Raising a lower bound with T1 and T2 operators, a few at a time: two S–H σ bonds of the sulfonium ion with its S–H4 bond stretched to 2.00 Å

The sulfonium ion (H₃S⁺, SMILES [SH3+]), with its S–H4 bond stretched from 1.36 to 2.00 Å. Bond lengths in Å: S–H3 1.35. We keep 4 electrons in 4 atom-centred combinations of RHF/6-31G orbitals, and freeze the other 14. They are 1 = sp(S→H3), 2 = s(H3), 3 = p(S→H4), 4 = s(H4).

Let a_p and b_p remove an up and a down electron from orbital p, and E_pq = a_p†a_q + b_p†b_q. Then H = Σ h_pq E_pq + ½ Σ (pq|rs) (E_pq E_rs − δ_qr E_ps) is defined by these rounded integrals, with h_pq = h_qp and (pq|rs) = (qp|rs) = (rs|pq). Any others are set to zero. That can drop small repulsion integrals, apart from their mean field, which we add to h. With that and the rounding, this H is only a model of the active space. Energies are in millihartree.
h11 = −2035, h22 = −1776, h33 = −1947, h44 = −1506, h12 = −359, h13 = −114, h14 = −15, h23 = −42, h24 = −6, h34 = −120
(11|11) = 591, (11|22) = 413, (11|33) = 475, (11|44) = 246, (22|22) = 810, (22|33) = 314, (22|44) = 204, (33|33) = 521, (33|44) = 303, (44|44) = 710
(12|12) = 13, (13|13) = 47, (23|23) = 3, (34|34) = 6
(11|12) = 20, (11|13) = 15, (11|23) = 2, (11|24) = −2, (11|34) = −9, (22|12) = 33, (22|13) = 19, (22|14) = 2, (22|23) = −8, (22|24) = −10, (22|34) = −2, (33|13) = 22, (33|23) = 5, (44|13) = 19, (44|23) = 7, (44|34) = 3
(12|13) = 5, (13|14) = −3, (13|34) = 4

E₀ is the lowest energy of this finite-basis H for N↑ = 2 up and N↓ = 2 down electrons. Write u_p = a_p†a_p and d_p = b_p†b_p for the occupations. ⟨H⟩ is linear in the moments, the expectation values of normal-ordered products, which make up the reduced density matrices (RDMs). As H is real, we can take the state to be real, so that a product and its adjoint have the same moment. We also average every state over exchanging up and down, so that ⟨d1⟩ = ⟨u1⟩ and so on. Minimizing ⟨H⟩ over all values of the moments that meet a chosen set of necessary conditions is a semidefinite program, and gives a lower bound (the variational 2-RDM method, or bootstrap).

The N-representability conditions that we impose are:
- Sum rules: ⟨(N↑ − 2)X⟩ = ⟨(N↓ − 2)X⟩ = 0, where X is 1, a_p†a_q or b_p†b_q.
- The square O†O has ⟨O†O⟩ ≥ 0 for every real combination O of the operators in a chosen basis, so that their moment matrix ⟨A†B⟩ is positive semidefinite. It has a block for each way of changing N↑ and N↓, up to exchanging them: a†a (with b†b and 1), a†b, aa, ba, a†a†, a†b†, a and a†. Complete blocks give the P (pair), Q (hole pair) and G (particle–hole) conditions.

For a cubic operator O, the three-body terms cancel in the anticommutator {O†, O} = O†O + OO†, which we take as its square. So ⟨{O†, O}⟩ ≥ 0 is one more condition on the same moments (Erdahl). Cubic operators in the basis get blocks of their own, with entries ⟨{A†, B}⟩. The blocks are a†aa (with b†ba) and b†aa, which if complete give the T2 condition, and aaa and baa, which give T1.

This H is small enough to diagonalize, so we do that first. To make a trial state, we take the main kets of the exact lowest state, and optimize and round their amplitudes. This trial state, which we don't normalize, gives an upper bound. In its kets, pq creates the singlet pair a_p†b_q† + a_q†b_p†, and pp creates a_p†b_p†.
ψ = 500|11 34⟩ + 495|12 34⟩ + 454|12 33⟩ + 435|11 33⟩ + 307|22 33⟩ + 300|22 34⟩ + 197|11 44⟩ + 173|12 44⟩ + 99|22 44⟩ − 52|14 33⟩ − 46|24 33⟩ + 29|13 24⟩ − 11|11 22⟩ − 11|13 22⟩ − 11|14 22⟩ − 9|33 44⟩ − 6|11 23⟩ + 5|13 44⟩
Its energy is U ≈ −6046.191, and its correlation energy, counted from the determinant of its most occupied natural orbitals, is 50. The orbitals hold 1.18, 0.81, 1.25 and 0.76 electrons. By the gap we mean U minus the lower bound, and by a gain or loss a rise or fall of the lower bound. We also use E₀ to judge our progress and decide when to stop.

We start with every linear and quadratic operator in the basis. The bound is then −6047.231.

At each step we look for single operators or small groups that would rule out the current minimizer, and shortlist them, mainly by cheap estimates that use ψ. We try each candidate by solving again, and keep the one that raises the bound most per operator. Those that we show or work through are picked afterwards: the winner, and a sample that favours large gains and violations. Choices are made before rounding, and ties or very near ties are broken arbitrarily. Gains, losses and computed bounds follow from the rounded gaps, so a very small gain or loss shows as zero. Moments, matrix entries, weights and other diagnostics are each rounded from unrounded values, so they can disagree in the last digits, or show as zero when small. Numbers are computed in floating point unless they are called proved. Proved bounds are rounded outwards, and the windows between them come from the printed numbers, as do percentages. By the minimizer we mean the optimal moments, taken near their analytic centre if they aren't unique.

If a square averages to −v at the minimizer, forcing it up to zero should raise the bound by about kv²/2, where k is its stiffness. A new operator often gains more than that, since it allows other squares too. One extra solve gives the stiffness of every square: 1/k = gᵀ(∇²Φ)⁻¹g, where g is the gradient of that average with respect to the independent moments, and Φ = −μ Σ log det is the interior-point solver's barrier, summed over the blocks and scalar inequalities, at the central path's point with μ = gap/200.

Step 1. The gap is 1.040. We try 22 candidates, and show 7.
The off-diagonal moments that lower the minimizer's energy most, relative to ψ, are ⟨a1†b1†b3a3⟩ = −0.006 (−0.002 in ψ; coefficient 94 in ⟨H⟩, counting every term with this moment), ⟨a1†b3†b1a3⟩ = −0.015 (−0.011 in ψ; coefficient 94 in ⟨H⟩), ⟨d3a1†a3⟩ = 0.0174 (0.0188 in ψ; coefficient 88 in ⟨H⟩) and ⟨d2a1†a2⟩ = 0.1833 (0.1837 in ψ; coefficient 132 in ⟨H⟩).
add | lowest eigenvector of the enlarged matrix | eigenvalue −v | eigenvector's square in ψ | k | kv²/2 | gain
b1†a4a1, b1†a3a2, b3†a4a3 | b3†a4a3 − 0.2 b1†a4a1 + 0.1 b1†a3a2 | −0.0013 | 0.00029 | 350000 | 0.30 | 0.446
b1†a4a1, b2†a4a2 | 0.7 b1†a4a1 + 0.7 b2†a4a2 | −0.00032 | 0.00017 | 1700000 | 0.087 | 0.082
b1†a4a1, b2†a4a2, b3†a4a3 | 0.8 b3†a4a3 − 0.4 b1†a4a1 − 0.4 b2†a4a2 | −0.0011 | 0.00052 | 370000 | 0.22 | 0.261
b1†a4a1, b3†a4a3 | b3†a4a3 − 0.05 b1†a4a1 | −0.00074 | 0.00038 | 700000 | 0.19 | 0.240
b3a2a1, b2a3a1 | b3a2a1 − 0.05 b2a3a1 | −0.00067 | 0.00032 | 800000 | 0.18 | 0.207
b3a2a1, b2a3a1, b1a3a2 | 0.8 b3a2a1 − 0.4 b1a3a2 + 0.4 b2a3a1 | −0.0011 | 0.00052 | 370000 | 0.22 | 0.261
b3a2a1, b1a4a1, b1a3a2 | b3a2a1 − 0.2 b1a3a2 + 0.1 b1a4a1 | −0.0013 | 0.00029 | 350000 | 0.30 | 0.446
We keep b1†a4a1, b1†a3a2 and b3†a4a3.

The dual solution is a certificate: it writes ⟨H⟩ as the bound plus nonnegative terms, such as weighted squares. A term's slack is its value in ψ, so the slacks add up to the gap and show where the bound, or ψ, falls short. In a tight certificate, an operator's square can therefore have a large weight only if the operator nearly annihilates ψ. A certificate's split into squares isn't unique, so squares that we quote in different places can come from different splits.

Step 2. The gap is 0.594. We try 27 candidates, and show 10.
Terms with most slack, taking at most one from each block: the square of u1 + d1 + 0.97 u2 − 1.63 + … with weight 166 has 0.14; the square of b3†a4a3 − 0.11 b1†a4a1 + 0.09 b1†a3a2 with weight 541 has 0.07; the square of a1†b4 + 0.88 a3†b2 − 0.75 a3†b1 + 0.71 a2†b4 + … with weight 13 has 0.05.
(a) The minimizer has ⟨a1†b2†b4a3⟩ = 0.012 (0.004 in ψ; coefficient 0 in ⟨H⟩). For A = b3†a4a3, B = b3†a2a1, C = b1†a4a1 and D = b1†a3a2,
⟨{A†, A}⟩ = ⟨u3⟩ + ⟨u3u4⟩ − ⟨u3d3⟩ − ⟨u3d4⟩ = 0.00066
⟨{A†, B}⟩ = ⟨a1†a2†a4a3⟩ = −0.00011, ⟨{B†, B}⟩ = ⟨u3⟩ + ⟨u1u2⟩ − ⟨u1d3⟩ − ⟨u2d3⟩ = 0.0021
⟨{A†, C}⟩ = −⟨a1†b3†b1a3⟩ = 0.01075, ⟨{B†, C}⟩ = −⟨a1†b2†b4a3⟩ = −0.0118, ⟨{C†, C}⟩ = ⟨u1⟩ + ⟨u1u4⟩ − ⟨u1d1⟩ − ⟨u1d4⟩ = 0.2760
⟨{A†, D}⟩ = ⟨a1†b4†b2a3⟩ = 0.00561, ⟨{B†, D}⟩ = ⟨a1†b1†b3a3⟩ = −0.0062, ⟨{C†, D}⟩ = ⟨a1†a4†a3a2⟩ = 0.2143, ⟨{D†, D}⟩ = ⟨u1⟩ − ⟨u1d2⟩ − ⟨u1d3⟩ + ⟨u2u3⟩ = 0.197
So O = A − 0.4B − 0.15C + 0.13D has ⟨{O†, O}⟩ = −0.00027, against 0.00045 in ψ.
Adding b3†a2a1 would give the enlarged matrix the lowest eigenvalue −0.00024, whose eigenvector's square has stiffness 570000, which suggests a gain of 0.016. It gains 0.051.
(b) The minimizer has ⟨u1d4⟩ = 0.2357 (0.2344 in ψ). For A = b1†a4a1, B = b2†a4a2 and C = b1†a3a2,
⟨{A†, A}⟩ = ⟨u1⟩ + ⟨u1u4⟩ − ⟨u1d1⟩ − ⟨u1d4⟩ = 0.27597
⟨{A†, B}⟩ = −⟨a1†b2†b1a2⟩ = −0.28885, ⟨{B†, B}⟩ = ⟨u2⟩ + ⟨u2u4⟩ − ⟨u2d2⟩ − ⟨u2d4⟩ = 0.30216
⟨{A†, C}⟩ = ⟨a1†a4†a3a2⟩ = 0.2143, ⟨{B†, C}⟩ = −⟨a1†b4†b3a2⟩ = −0.2207, ⟨{C†, C}⟩ = ⟨u1⟩ − ⟨u1d2⟩ − ⟨u1d3⟩ + ⟨u2u3⟩ = 0.197
So O = A + 0.9B − 0.1C has ⟨{O†, O}⟩ = −0.00037, against 0.00018 in ψ.
Adding b2†a4a2 would give eigenvalue −0.00034 and stiffness 260000, so we expect 0.015. It gains 0.056.
Gains from other candidates: b1†a3a1 → 0.023; b1†a4a2 → 0.019; b1†a4a3 → 0.046; b2†a3a1 → 0.051; b3†a2a1, b4†a3a1 and b4†a4a1 → 0.134; b4†a4a2 → 0.014; b2a4a1, b2a3a2 and b4a4a3 → 0.071; b2a4a1 and b4a4a3 → 0.022.
We keep b2†a4a2, which takes two electrons from s(H3) and s(H4) and puts one into s(H3). To see why b1†a4a1 and b2†a4a2 go together, note that (b1†a4a1)†|12 34⟩ = −(b2†a4a2)†|12 34⟩ and (b1†a4a1)†|13 24⟩ = (b2†a4a2)†|12 34⟩. In ψ, |12 34⟩ and |13 24⟩ have amplitudes 495 and 29, so they cancel in the adjoint of b1†a4a1 + 0.94 b2†a4a2. Its square averages to 0.0004 in ψ, against 0.28 for b1†a4a1 alone. The new certificate has b2†a4a2 in the square of b1†a4a1 + 0.89 b2†a4a2 − 0.09 b1†a3a2 − 0.06 b3†a4a3, with weight 228.

Step 3. The gap is 0.538. We try 27 candidates, and show 9.
Slack in each block or other part of the certificate, leaving out any that rounds to zero: a†a 0.26, a†b 0.04, aa 0.01, ba 0.07, a†a† 0.01, a†b† 0.06, b†aa 0.09.
For A = b3†a4a3, B = b1†a4a1, C = b1†a3a2 and D = b1†a3a1,
⟨{A†, A}⟩ = ⟨u3⟩ + ⟨u3u4⟩ − ⟨u3d3⟩ − ⟨u3d4⟩ = 0.000737
⟨{A†, B}⟩ = −⟨a1†b3†b1a3⟩ = 0.01144, ⟨{B†, B}⟩ = ⟨u1⟩ + ⟨u1u4⟩ − ⟨u1d1⟩ − ⟨u1d4⟩ = 0.2769
⟨{A†, C}⟩ = ⟨a1†b4†b2a3⟩ = 0.00595, ⟨{B†, C}⟩ = ⟨a1†a4†a3a2⟩ = 0.2141, ⟨{C†, C}⟩ = ⟨u1⟩ − ⟨u1d2⟩ − ⟨u1d3⟩ + ⟨u2u3⟩ = 0.1973
⟨{A†, D}⟩ = ⟨a1†b3†b1a4⟩ = 0.0034, ⟨{B†, D}⟩ = ⟨u1a3†a4⟩ − ⟨d1a3†a4⟩ = −0.003, ⟨{C†, D}⟩ = −⟨d1a1†a2⟩ + ⟨u3a1†a2⟩ = 0.003, ⟨{D†, D}⟩ = ⟨u1⟩ + ⟨u1u3⟩ − ⟨u1d1⟩ − ⟨u1d3⟩ = 0.30
So O = A − 0.11B + 0.09C − 0.01D has ⟨{O†, O}⟩ = −0.000049, against 0.000084 in ψ.
Adding b1†a3a1 would give eigenvalue −0.000073 and stiffness 45000000, so we expect 0.12. It gains 0.037.
Other candidates:
add | eigenvector | −v | in ψ | k | kv²/2 | gain
b1†a4a3 | 0.6 b3†a4a3 − 0.5 b1†a4a3 − 0.5 b1†a4a1 − 0.4 b2†a4a2 + … | −0.00036 | 0.00011 | 610000 | 0.040 | 0.084
b2†a2a1 | 0.9 b3†a4a3 − 0.4 b1†a4a1 + 0.3 b2†a2a1 − 0.2 b2†a4a2 + … | −0.000066 | 0.00013 | 2000000 | 0.004 | 0.021
b2†a3a1 | 0.8 b3†a4a3 − 0.5 b1†a4a1 − 0.3 b2†a4a2 + 0.06 b2†a3a1 + … | −0.00015 | 0.00013 | 11000000 | 0.12 | 0.071
b2†a4a1 | 0.8 b3†a4a3 − 0.5 b1†a4a1 − 0.3 b2†a4a2 + 0.019 b2†a4a1 + … | −0.000072 | 0.00012 | 48000000 | 0.12 | 0.037
b2†a3a2 | 0.8 b3†a4a3 − 0.5 b1†a4a1 − 0.3 b2†a4a2 + 0.017 b2†a3a2 + … | −0.000079 | 0.00011 | 46000000 | 0.14 | 0.040
b3†a2a1, b4†a3a1, b4†a4a1 | 0.8 b3†a2a1 − 0.5 b3†a4a3 + 0.3 b1†a4a1 + 0.2 b2†a4a2 + … | −0.00073 | 0.00020 | 270000 | 0.072 | 0.104
b3†a3a2 | 0.8 b3†a4a3 − 0.5 b1†a4a1 − 0.3 b2†a4a2 − 0.014 b3†a3a2 + … | −0.000060 | 0.00019 | 4400000 | 0.008 | 0.016
b2a4a3, b4a4a3 | 0.9 b4a4a3 − 0.5 b2a4a3 | −0.000081 | 0.00017 | 520000 | 0.002 | 0.003
We keep b1†a4a3, which takes two electrons from p(S→H4) and s(H4) and puts one into sp(S→H3).

Step 4. The gap is 0.454. We try 25 candidates, and show 9.
(a) The minimizer has ⟨a2†a4⟩ = −0.0168 (−0.0148 in ψ; coefficient −24 in ⟨H⟩). For A = b4a4a3 and B = b2a4a3,
⟨{A†, A}⟩ = 1 − ⟨u3⟩ − 2⟨u4⟩ + ⟨u3u4⟩ + ⟨u3d4⟩ + ⟨u4d4⟩ = 0.00033
⟨{A†, B}⟩ = −⟨a2†a4⟩ + ⟨d3a2†a4⟩ + ⟨d4a2†a4⟩ = 0.00078, ⟨{B†, B}⟩ = 1 − ⟨u2⟩ − ⟨u3⟩ − ⟨u4⟩ + ⟨u2d3⟩ + ⟨u2d4⟩ + ⟨u3u4⟩ = 0.00145
So O = A − 0.5B has ⟨{O†, O}⟩ = −0.000088, against 0.00019 in ψ.
Adding b2a4a3 and b4a4a3 would give eigenvalue −0.000076 and stiffness 420000, so we expect 0.001. They gain 0.001.
(b) The minimizer has ⟨u3u4⟩ = 0.00211 (0.00238 in ψ) and ⟨d1a2†a4⟩ = −0.0140 (−0.0121 in ψ; coefficient −8 in ⟨H⟩). For A = b3†a4a3, B = b1†a2a1 and C = b1†a4a1,
⟨{A†, A}⟩ = ⟨u3⟩ + ⟨u3u4⟩ − ⟨u3d3⟩ − ⟨u3d4⟩ = 0.00073
⟨{A†, B}⟩ = 0, ⟨{B†, B}⟩ = ⟨u1⟩ + ⟨u1u2⟩ − ⟨u1d1⟩ − ⟨u1d2⟩ = 0.00168
⟨{A†, C}⟩ = −⟨a1†b3†b1a3⟩ = 0.0112, ⟨{B†, C}⟩ = ⟨u1a2†a4⟩ − ⟨d1a2†a4⟩ = 0.0150, ⟨{C†, C}⟩ = ⟨u1⟩ + ⟨u1u4⟩ − ⟨u1d1⟩ − ⟨u1d4⟩ = 0.277
So O = A + 0.6B − 0.07C has ⟨{O†, O}⟩ = −0.00014, against 0.00010 in ψ.
Adding b1†a2a1 would give eigenvalue −0.00018 and stiffness 430000, so we expect 0.007. It gains 0.035.
Gains from other candidates: b1†a3a1 → 0.010; b1†a4a2, b3†a2a1 and b4†a4a1 → 0.054; b2†a3a1 → 0.028; b2†a3a1 and b3†a2a1 → 0.047; b2†a4a1 → 0.004; b4†a2a1 → 0.025; b4†a4a1 → 0.006.
We keep b1†a2a1, which takes two electrons from sp(S→H3) and s(H3) and puts one into sp(S→H3). The new certificate has b1†a2a1 in the square of b3†a4a3 + 0.26 b1†a2a1 − 0.14 b1†a4a3 + 0.05 b1†a3a2 + …, with weight 517, and its cross terms with b1†a2a1 supply 14 of the coefficient 60 of ⟨d1a1†a3⟩ in ⟨H⟩.

Step 5. The gap is 0.419. We try 26 candidates, and show 6.
Terms with most slack: the square of u2 + d2 + 0.6 u1 − 1.43 + … with weight 245 has 0.08; the square of b3†a4a3 − 0.72 b1†a4a1 − 0.57 b2†a4a2 + 0.27 b1†a2a1 + … with weight 286 has 0.031; the square of b2a2 + 0.84 b1a1 − 0.75 b2a1 − 0.75 b1a2 + … with weight 57 has 0.028.
The minimizer has ⟨u3u4⟩ = 0.00214 (0.00238 in ψ). For A = b3†a4a3, B = b1†a2a1, C = b2†a2a1 and D = b1†a4a1,
⟨{A†, A}⟩ = ⟨u3⟩ + ⟨u3u4⟩ − ⟨u3d3⟩ − ⟨u3d4⟩ = 0.000828
⟨{A†, B}⟩ = 0, ⟨{B†, B}⟩ = ⟨u1⟩ + ⟨u1u2⟩ − ⟨u1d1⟩ − ⟨u1d2⟩ = 0.00175
⟨{A†, C}⟩ = 0, ⟨{B†, C}⟩ = ⟨a1†a2⟩ − ⟨d1a1†a2⟩ − ⟨d2a1†a2⟩ = 0.00090, ⟨{C†, C}⟩ = ⟨u2⟩ + ⟨u1u2⟩ − ⟨u1d2⟩ − ⟨u2d2⟩ = 0.00158
⟨{A†, D}⟩ = −⟨a1†b3†b1a3⟩ = 0.01158, ⟨{B†, D}⟩ = ⟨u1a2†a4⟩ − ⟨d1a2†a4⟩ = 0.01356, ⟨{C†, D}⟩ = −⟨a1†b2†b4a2⟩ = 0.01182, ⟨{D†, D}⟩ = ⟨u1⟩ + ⟨u1u4⟩ − ⟨u1d1⟩ − ⟨u1d4⟩ = 0.2767
So O = A + 0.4B + 0.3C − 0.08D has ⟨{O†, O}⟩ = −0.000051, against 0.00011 in ψ.
Adding b2†a2a1 would give eigenvalue −0.000088 and stiffness 760000, so we expect 0.003. It gains 0.023.
Other candidates:
add | eigenvector | −v | in ψ | k | kv²/2 | gain
b2†a4a1, b2†a3a2, b3†a2a1, b4†a4a1, b4†a4a3 | 0.6 b3†a2a1 + 0.6 b4†a4a3 − 0.5 b3†a4a3 + 0.3 b1†a4a1 + … | −0.00074 | 0.00012 | 310000 | 0.085 | 0.136
b3†a2a1 | 0.7 b1†a4a1 + 0.6 b2†a4a2 − 0.2 b3†a4a3 + 0.2 b3†a2a1 + … | −0.000045 | 0.00014 | 2000000 | 0.002 | 0.007
b3†a2a1, b4†a4a1, b4†a4a3 | 0.5 b3†a2a1 + 0.5 b4†a4a3 − 0.5 b3†a4a3 + 0.3 b1†a4a1 + … | −0.00065 | 0.00016 | 300000 | 0.063 | 0.077
b4†a4a3 | 0.9 b3†a4a3 − 0.2 b1†a4a1 − 0.2 b1†a4a3 − 0.1 b4†a4a3 + … | −0.000034 | 0.000043 | 5700000 | 0.003 | 0.008
b4a2a1, b2a4a1, b2a3a2, b4a4a2, b4a4a3 | 0.8 b4a4a3 − 0.6 b4a2a1 − 0.1 b2a4a1 + 0.1 b2a3a2 + … | −0.00052 | 0.00033 | 220000 | 0.030 | 0.042
We keep b2†a4a1, b2†a3a2, b3†a2a1, b4†a4a1 and b4†a4a3.

Step 6. The gap is 0.283. We try 19 candidates, and show 6.
Slack by part: a†a 0.167, a†b 0.009, ba 0.045, a†b† 0.024, b†aa 0.038.
The minimizer has ⟨d1a1†a3⟩ = 0.0136 (0.0123 in ψ; coefficient 60 in ⟨H⟩) and ⟨u1d4⟩ = 0.2355 (0.2344 in ψ). For A = b1†a4a3, B = b1†a4a1, C = b2†a4a2 and D = b2†a4a3,
⟨{A†, A}⟩ = ⟨u1⟩ − ⟨u1d3⟩ − ⟨u1d4⟩ + ⟨u3u4⟩ = 0.001059
⟨{A†, B}⟩ = −⟨d1a1†a3⟩ + ⟨u4a1†a3⟩ = 0.006603, ⟨{B†, B}⟩ = ⟨u1⟩ + ⟨u1u4⟩ − ⟨u1d1⟩ − ⟨u1d4⟩ = 0.27631
⟨{A†, C}⟩ = −⟨a1†b2†b3a2⟩ = −0.007261, ⟨{B†, C}⟩ = −⟨a1†b2†b1a2⟩ = −0.288229, ⟨{C†, C}⟩ = ⟨u2⟩ + ⟨u2u4⟩ − ⟨u2d2⟩ − ⟨u2d4⟩ = 0.30102
⟨{A†, D}⟩ = ⟨a1†a2⟩ − ⟨d3a1†a2⟩ − ⟨d4a1†a2⟩ = −0.001039, ⟨{B†, D}⟩ = −⟨a1†b2†b1a3⟩ = −0.006308, ⟨{C†, D}⟩ = −⟨d2a2†a3⟩ + ⟨u4a2†a3⟩ = 0.006597, ⟨{D†, D}⟩ = ⟨u2⟩ − ⟨u2d3⟩ − ⟨u2d4⟩ + ⟨u3u4⟩ = 0.00128
So O = A + 0.82B + 0.8C + 0.7D has ⟨{O†, O}⟩ = −0.00012, against 0.00010 in ψ.
Adding b2†a4a3 would give eigenvalue −0.00026 and stiffness 420000, so we expect 0.014. It gains 0.054.
Gains from other candidates: b1†a4a2 → 0.048; b1†a4a2, b2†a2a1 and b4†a2a1 → 0.094; b3†a4a1 → 0.025; b3†a3a2 → 0.032; b3†a4a2 → 0.013.
We keep b2†a4a3, which takes two electrons from p(S→H4) and s(H4) and puts one into s(H3).

Step 7. The gap is 0.229. We try 17 candidates, and show 8.
(a) The minimizer has ⟨u1d4⟩ = 0.2354 (0.2344 in ψ) and ⟨a2†b3†b2a3⟩ = 0.0115 (0.0119 in ψ; coefficient 6 in ⟨H⟩). For A = b3†a4a3, B = b1†a4a2, C = b2†a4a1 and D = b2†a4a2,
⟨{A†, A}⟩ = ⟨u3⟩ + ⟨u3u4⟩ − ⟨u3d3⟩ − ⟨u3d4⟩ = 0.00071
⟨{A†, B}⟩ = −⟨a1†b3†b2a3⟩ = −0.00258, ⟨{B†, B}⟩ = ⟨u1⟩ − ⟨u1d2⟩ − ⟨u1d4⟩ + ⟨u2u4⟩ = 0.22135
⟨{A†, C}⟩ = −⟨a1†b3†b2a3⟩ = −0.00258, ⟨{B†, C}⟩ = −⟨a1†b1†b2a2⟩ = −0.18691, ⟨{C†, C}⟩ = ⟨u2⟩ + ⟨u1u4⟩ − ⟨u1d2⟩ − ⟨u2d4⟩ = 0.19660
⟨{A†, D}⟩ = −⟨a2†b3†b2a3⟩ = −0.01146, ⟨{B†, D}⟩ = ⟨a1†a2⟩ − ⟨d2a1†a2⟩ − ⟨d4a1†a2⟩ = 0.1157, ⟨{C†, D}⟩ = ⟨u4a1†a2⟩ − ⟨d2a1†a2⟩ = −0.0024, ⟨{D†, D}⟩ = ⟨u2⟩ + ⟨u2u4⟩ − ⟨u2d2⟩ − ⟨u2d4⟩ = 0.3007
So O = A + 0.58B + 0.56C − 0.18D has ⟨{O†, O}⟩ = −0.00028, against 0.00030 in ψ.
Adding b1†a4a2 would give eigenvalue −0.00057 and stiffness 140000, so we expect 0.023. It gains 0.046.
(b) The minimizer has ⟨a2†a4⟩ = −0.0159 (−0.0148 in ψ; coefficient −24 in ⟨H⟩). For A = b4a4a3, B = b4a3a2 and C = b3a4a2,
⟨{A†, A}⟩ = 1 − ⟨u3⟩ − 2⟨u4⟩ + ⟨u3u4⟩ + ⟨u3d4⟩ + ⟨u4d4⟩ = 0.00021
⟨{A†, B}⟩ = ⟨a2†a4⟩ − ⟨u3a2†a4⟩ − ⟨d4a2†a4⟩ = 0.00156, ⟨{B†, B}⟩ = 1 − ⟨u2⟩ − ⟨u3⟩ − ⟨u4⟩ + ⟨u2u3⟩ + ⟨u2d4⟩ + ⟨u3d4⟩ = 0.3202
⟨{A†, C}⟩ = ⟨a2†b3†b4a3⟩ = 0.00232, ⟨{B†, C}⟩ = ⟨a3†b4†b3a4⟩ = 0.33107, ⟨{C†, C}⟩ = 1 − ⟨u2⟩ − ⟨u3⟩ − ⟨u4⟩ + ⟨u2u4⟩ + ⟨u2d3⟩ + ⟨u3d4⟩ = 0.3435
So O = A + 0.48B − 0.47C has ⟨{O†, O}⟩ = −0.00020, against 0.00014 in ψ.
Adding b4a3a2, b3a4a2 and b4a4a3 would give eigenvalue −0.00013 and stiffness 210000, so we expect 0.002. They gain 0.002, though none of them helps alone.
Gains from other candidates: b1†a3a1 → 0.008; b2†a2a1 → 0.020; b2†a3a1 → 0.012; b4†a3a1 → 0.014; b4†a3a2 → 0.023; b4†a4a2 → 0.026.
We keep b1†a4a2, which takes two electrons from s(H3) and s(H4) and puts one into sp(S→H3). Note that (b2†a4a1)†|22 34⟩ = −(b1†a4a2)†|11 34⟩. These kets have amplitudes 300 and 500 in ψ, so they cancel in the adjoint of b2†a4a1 + 0.6 b1†a4a2. Its square averages to 0.051 in ψ, against 0.20 for b2†a4a1 alone. The new certificate has b1†a4a2 in the square of b2†a4a1 + 0.91 b1†a4a2 − 0.25 b2†a4a2 + 0.14 b1†a4a1 + …, with weight 322.

Step 8. The gap is 0.183. We try 18 candidates, and show 9.
Slack by part: a†a 0.088, a†b 0.013, ba 0.012, a†b† 0.019, b†aa 0.051.
Terms with most slack: the square of u4 + d4 + 0.81 u2 − 2.29 + … with weight 239 has 0.069; the square of b2†a4a1 − 0.9 b2†a4a3 + 0.79 b1†a4a2 − 0.48 b3†a4a3 + … with weight 179 has 0.038.
add | eigenvector | −v | in ψ | k | kv²/2 | gain
b1†a3a1 | 0.5 b3†a2a1 + 0.5 b2†a3a2 + 0.4 b1†a3a1 − 0.4 b1†a4a3 + … | −0.000084 | 0.000025 | 670000 | 0.002 | 0.006
b2†a2a1 | 0.5 b2†a2a1 − 0.5 b2†a4a1 − 0.4 b1†a4a2 + 0.3 b4†a4a3 + … | −0.00017 | 0.000038 | 880000 | 0.013 | 0.025
b3†a3a1 | 0.4 b3†a3a1 + 0.4 b4†a4a1 + 0.4 b2†a4a1 + 0.4 b1†a4a2 + … | −0.00026 | 0.000047 | 260000 | 0.009 | 0.024
b3†a3a2 | 0.5 b4†a4a3 + 0.5 b1†a2a1 + 0.4 b3†a4a3 + 0.07 b3†a3a2 + … | −0.00019 | 0.000012 | 2400000 | 0.043 | 0.043
b3†a4a1 | 0.6 b4†a4a3 + 0.5 b3†a4a3 − 0.4 b3†a2a1 + 0.1 b3†a4a1 + … | −0.00022 | 0.000018 | 1300000 | 0.031 | 0.043
b3†a4a1, b4†a3a1, b4†a3a2 | 0.5 b3†a4a1 + 0.4 b4†a3a1 − 0.4 b1†a4a3 − 0.4 b4†a4a1 + … | −0.00035 | 0.000047 | 310000 | 0.019 | 0.078
b3†a4a2 | 0.7 b3†a2a1 + 0.4 b2†a4a3 + 0.3 b1†a4a3 + 0.1 b3†a4a2 + … | −0.000086 | 0.000024 | 1500000 | 0.006 | 0.023
b4†a4a2 | 0.5 b4†a4a3 + 0.5 b1†a2a1 − 0.4 b3†a2a1 − 0.07 b4†a4a2 + … | −0.00019 | 0.000013 | 1900000 | 0.034 | 0.040
b4a3a2, b3a4a2, b4a4a3 | 0.9 b4a4a3 + 0.4 b4a3a2 − 0.4 b3a4a2 | −0.000030 | 0.000084 | 290000 | <0.001 | 0.000
We keep b3†a3a2, which takes two electrons from s(H3) and p(S→H4) and puts one into p(S→H4).

Step 9. The gap is 0.140. We try 14 candidates, and show 8.
add | eigenvector | −v | in ψ | k | kv²/2 | gain
b2†a3a1 | 0.5 b2†a4a3 − 0.5 b1†a3a2 − 0.4 b2†a3a1 + 0.3 b1†a4a3 + … | −0.00014 | 0.000009 | 950000 | 0.009 | 0.026
b2†a3a1, b3†a4a1, b4†a4a2 | 0.5 b3†a3a2 − 0.4 b4†a4a3 + 0.4 b4†a4a2 − 0.3 b1†a3a2 + … | −0.00033 | 0.000008 | 150000 | 0.008 | 0.043
b3†a3a1 | 0.4 b3†a3a1 + 0.4 b4†a4a1 + 0.4 b2†a4a1 + 0.4 b1†a4a1 + … | −0.00020 | 0.000039 | 220000 | 0.004 | 0.019
b3†a4a1 | 0.5 b1†a2a1 + 0.4 b2†a4a1 − 0.4 b4†a4a3 − 0.3 b3†a4a1 + … | −0.00019 | 0.000023 | 360000 | 0.006 | 0.023
b3†a4a1, b4†a4a2 | 0.5 b3†a3a2 − 0.5 b4†a4a3 + 0.4 b4†a4a2 − 0.3 b3†a4a1 + … | −0.00030 | 0.000004 | 150000 | 0.007 | 0.031
b3†a4a2 | 0.5 b3†a2a1 + 0.4 b3†a4a3 − 0.4 b2†a4a1 + 0.2 b3†a4a2 + … | −0.00012 | 0.000025 | 2100000 | 0.015 | 0.019
b4†a2a1 | 0.6 b4†a2a1 − 0.4 b2†a4a1 − 0.4 b1†a4a2 + 0.4 b1†a2a1 + … | −0.000058 | 0.0000086 | 370000 | 0.001 | 0.006
b4†a4a2 | 0.5 b3†a4a3 + 0.4 b4†a4a2 − 0.4 b4†a4a3 + 0.4 b3†a3a2 + … | −0.00019 | 0.000019 | 160000 | 0.003 | 0.011
We keep b2†a3a1, which takes two electrons from sp(S→H3) and p(S→H4) and puts one into s(H3). Note that b1†a3a2|22 34⟩ = −b2†a3a1|11 34⟩. These kets have amplitudes 300 and 500 in ψ, so they cancel in b1†a3a2 + 0.6 b2†a3a1. Its square averages to 0.052 in ψ, against 0.20 for b1†a3a2 alone. The new certificate has b2†a3a1 in the square of b2†a4a3 − 0.75 b2†a4a1 − 0.66 b1†a3a2 − 0.6 b2†a3a1 + 0.38 b2†a3a2 + …, with weight 152, and its cross terms with b2†a3a1 supply 69 of the coefficient 132 of ⟨d2a1†a2⟩ in ⟨H⟩.

Step 10. The gap is 0.114. We try 13 candidates, and show 7.
Terms with most slack: the square of u4 + d4 + 0.59 u2 − 1.85 + … with weight 231 has 0.065.
add | eigenvector | −v | in ψ | k | kv²/2 | gain
b2†a2a1 | 0.5 b2†a4a3 + 0.4 b2†a2a1 − 0.4 b2†a4a1 − 0.3 b1†a4a2 + … | −0.000046 | 0.0000045 | 3200000 | 0.003 | 0.008
b3†a3a1 | 0.4 b3†a3a1 + 0.4 b4†a4a1 + 0.4 b3†a2a1 + 0.3 b1†a4a1 + … | −0.00032 | 0.00010 | 150000 | 0.008 | 0.020
b3†a4a1 | 0.6 b4†a4a3 − 0.5 b1†a2a1 + 0.4 b3†a4a1 − 0.3 b3†a2a1 + … | −0.00022 | 0.000040 | 170000 | 0.004 | 0.011
b3†a4a2 | 0.5 b3†a4a3 + 0.5 b3†a2a1 + 0.4 b2†a4a3 + 0.2 b3†a4a2 + … | −0.000090 | 0.000025 | 1200000 | 0.005 | 0.009
b4†a3a1 | 0.6 b1†a2a1 − 0.6 b4†a4a3 − 0.3 b1†a3a2 + 0.2 b4†a3a1 + … | −0.00010 | 0.000024 | 480000 | 0.002 | 0.007
b4†a3a2 | 0.5 b3†a2a1 + 0.4 b3†a4a3 + 0.3 b1†a3a2 − 0.3 b4†a3a2 + … | −0.00017 | 0.000059 | 210000 | 0.003 | 0.008
b4†a4a2 | 0.4 b4†a4a2 + 0.4 b3†a4a3 − 0.4 b4†a4a3 + 0.4 b3†a3a2 + … | −0.00036 | 0.000032 | 120000 | 0.008 | 0.013
We keep b3†a3a1, which takes two electrons from sp(S→H3) and p(S→H4) and puts one into p(S→H4). The new certificate has b3†a3a1 in the square of b2†a4a3 − 0.48 b2†a4a2 + 0.47 b1†a2a1 − 0.22 b3†a3a1 + …, with weight 179.

Step 11. The gap is 0.094. We try 11 candidates, and show 9.
Slack by part: a†a 0.071, a†b 0.003, ba 0.004, a†b† 0.006, b†aa 0.010.
add | eigenvector | −v | in ψ | k | kv²/2 | gain
b1†a3a1 | 0.5 b1†a3a1 + 0.4 b2†a3a2 + 0.3 b2†a4a3 + 0.3 b1†a2a1 + … | −0.0000074 | 0.0000038 | 4100000 | <0.001 | 0.001
b2†a2a1 | 0.6 b2†a2a1 − 0.4 b2†a4a1 + 0.3 b3†a3a1 − 0.3 b1†a4a2 + … | −0.000012 | 0.0000024 | 4300000 | <0.001 | 0.001
b3†a4a1 | 0.8 b4†a4a3 − 0.3 b3†a4a3 − 0.2 b1†a4a3 + 0.2 b3†a4a1 + … | −0.000013 | 0.0000027 | 1000000 | <0.001 | 0.000
b3†a4a1, b4†a3a1 | 0.7 b3†a4a1 + 0.5 b4†a3a1 + 0.3 b4†a4a3 + 0.3 b3†a3a1 + … | −0.00015 | 0.000003 | 230000 | 0.003 | 0.020
b3†a4a2 | 0.5 b3†a4a3 + 0.4 b1†a3a2 + 0.4 b4†a4a1 + 0.1 b3†a4a2 + … | −0.000019 | 0.0000034 | 1300000 | <0.001 | 0.001
b3†a4a2, b4†a3a2 | 0.6 b4†a3a2 + 0.5 b3†a4a2 + 0.3 b3†a3a2 − 0.3 b3†a2a1 + … | −0.00017 | 0.000002 | 110000 | 0.002 | 0.020
b3†a4a2, b4†a3a2, b4†a4a2 | 0.6 b4†a3a2 + 0.5 b3†a4a2 − 0.2 b3†a2a1 + 0.2 b1†a3a2 + … | −0.00020 | 0.000005 | 110000 | 0.002 | 0.029
b4†a3a2 | 0.7 b3†a2a1 + 0.4 b2†a4a3 + 0.3 b4†a4a3 − 0.2 b4†a3a2 + … | −0.000018 | 0.0000026 | 1200000 | <0.001 | 0.001
b4†a4a2 | 0.5 b2†a4a2 + 0.5 b1†a4a1 − 0.4 b3†a3a2 − 0.4 b4†a4a2 + … | −0.000020 | 0.0000008 | 1200000 | <0.001 | 0.001
We keep b3†a4a1 and b4†a3a1. Note that b3†a4a1|11 44⟩ = −b4†a3a1|11 33⟩. These kets have amplitudes 197 and 435 in ψ, so they cancel in b3†a4a1 + 0.45 b4†a3a1. Its square averages to 0.088 in ψ, against 0.15 for b3†a4a1 alone. The new certificate has b4†a3a1 in the square of b3†a4a1 + 0.92 b1†a2a1 + 0.92 b4†a3a1 + 0.78 b3†a4a3 + …, with weight 103.

With 18 operators added, the bound is −6046.265 and the gap is 0.074. We stop here, because little is left to gain in this way.

To judge what completing one block would gain, we can add up kv²/2 over the negative eigenvectors that it would have at the last minimizer:
block | lowest eigenvalue | Σ kv²/2 | gain
a†aa | −0.00051 | 0.28 | 0.061
b†aa | −0.00029 | 0.067 | 0.039
aaa | 0 | 0 | 0.000
baa | −0.00029 | 0.067 | 0.039
Completing every cubic block would leave a gap of 0.013.

To see which of the first 10 choices still matter, we take each out of the final basis in turn:
operators | gain when added | loss if removed now
b1†a4a1, b1†a3a2, b3†a4a3 | 0.446 | 0.087
b2†a4a2 | 0.056 | 0.048
b1†a4a3 | 0.084 | 0.006
b1†a2a1 | 0.035 | 0.020
b2†a4a1, b2†a3a2, b3†a2a1, b4†a4a1, b4†a4a3 | 0.136 | 0.103
b2†a4a3 | 0.054 | 0.046
b1†a4a2 | 0.046 | 0.030
b3†a3a2 | 0.043 | 0.003
b2†a3a1 | 0.026 | 0.013
b3†a3a1 | 0.020 | 0.019

A cheaper search takes the candidate with the highest score per operator at each step, without trying the others. Let −v be the lowest eigenvalue that the candidate's block would have at the minimizer, and s the average in ψ of that eigenvector's square. From the same start, each score picks up to 13 operators, and stops sooner if it finds no candidate that fits. These are its picks, and the gap after each:
By the violation v: b1†a4a1, b1†a3a2 and b3†a4a3 → 0.594; b2†a4a2 → 0.538; b1†a4a3 → 0.454; b1†a3a1, b2†a3a1, b3†a2a1 and b3†a3a2 → 0.366; b4†a3a2 → 0.317; b2†a4a3 → 0.300; b1†a2a1 → 0.245; b3†a4a1 → 0.196.
By the relative violation v/(v + s): b2†a4a2 and b3†a4a3 → 0.833; b1†a2a1 → 0.674; b1†a4a1 → 0.547; b3†a3a2 → 0.508; b4†a4a2 → 0.427; b1†a4a3 → 0.390; b4†a2a1 → 0.374; b1†a4a2 → 0.355; b2†a4a1 → 0.346; b2†a3a2 → 0.327; b2†a4a3 → 0.262; b3†a4a1 → 0.242.
By their product v²/(v + s): b1†a4a1, b1†a3a2, b2†a4a2 and b3†a4a3 → 0.538; b1†a4a3 → 0.454; b1†a3a1, b2†a3a1, b3†a2a1 and b3†a3a2 → 0.366; b4†a3a2 → 0.317; b2†a4a3 → 0.300; b3†a4a2 → 0.271; b3†a4a1 → 0.218.
By the estimate kv²/2, capped at gap × v/(v + s): b1†a4a1, b1†a3a2 and b3†a4a3 → 0.594; b2†a3a1 → 0.543; b3†a2a1, b4†a3a1 and b4†a4a1 → 0.383; b3†a4a2 → 0.342; b4†a2a1 → 0.319; b1†a4a2, b3†a3a2 and b4†a3a2 → 0.161; b1†a2a1 → 0.134.
The search above, which also tried larger groups, left 0.183 after 13 operators.

The sum-of-squares certificate for the conditions that we chose, rounded to rational numbers and verified in exact arithmetic, proves E₀ ≥ −6046.265. These are some of its main squares:
weight | operator | slack
481 | b2†a4a3 + 0.16 b1†a4a1 − 0.16 b3†a2a1 + 0.15 b1†a4a2 + … | 0.0005
287 | b2†a4a1 + 0.85 b1†a4a2 + 0.36 b1†a3a2 + 0.36 b2†a3a1 + … | 0.002
276 | b1†a2a1 + 0.65 b3†a4a3 + 0.47 b4†a4a3 + 0.34 b3†a4a1 + … | 0.002
213 | b1†a4a1 + 0.94 b2†a4a2 + 0.38 b3†a4a1 + 0.35 b4†a3a1 + … | 0.001
106 | b1†a4a3 − 0.84 b3†a4a3 + 0.35 b4†a4a3 − 0.31 b1†a3a2 + … | 0.001
37 | b3†a4a1 + 0.86 b4†a3a1 − 0.79 b2†a3a1 − 0.78 b1†a3a2 + … | 0.001

With the trial state, we have proved −6046.265 ≤ E₀ ≤ −6046.191, a window of 0.074, or 0.15% of ψ's correlation energy. Our earlier diagonalization gave E₀ ≈ −6046.204, so the lower bound is off by 0.061 and the upper by 0.013.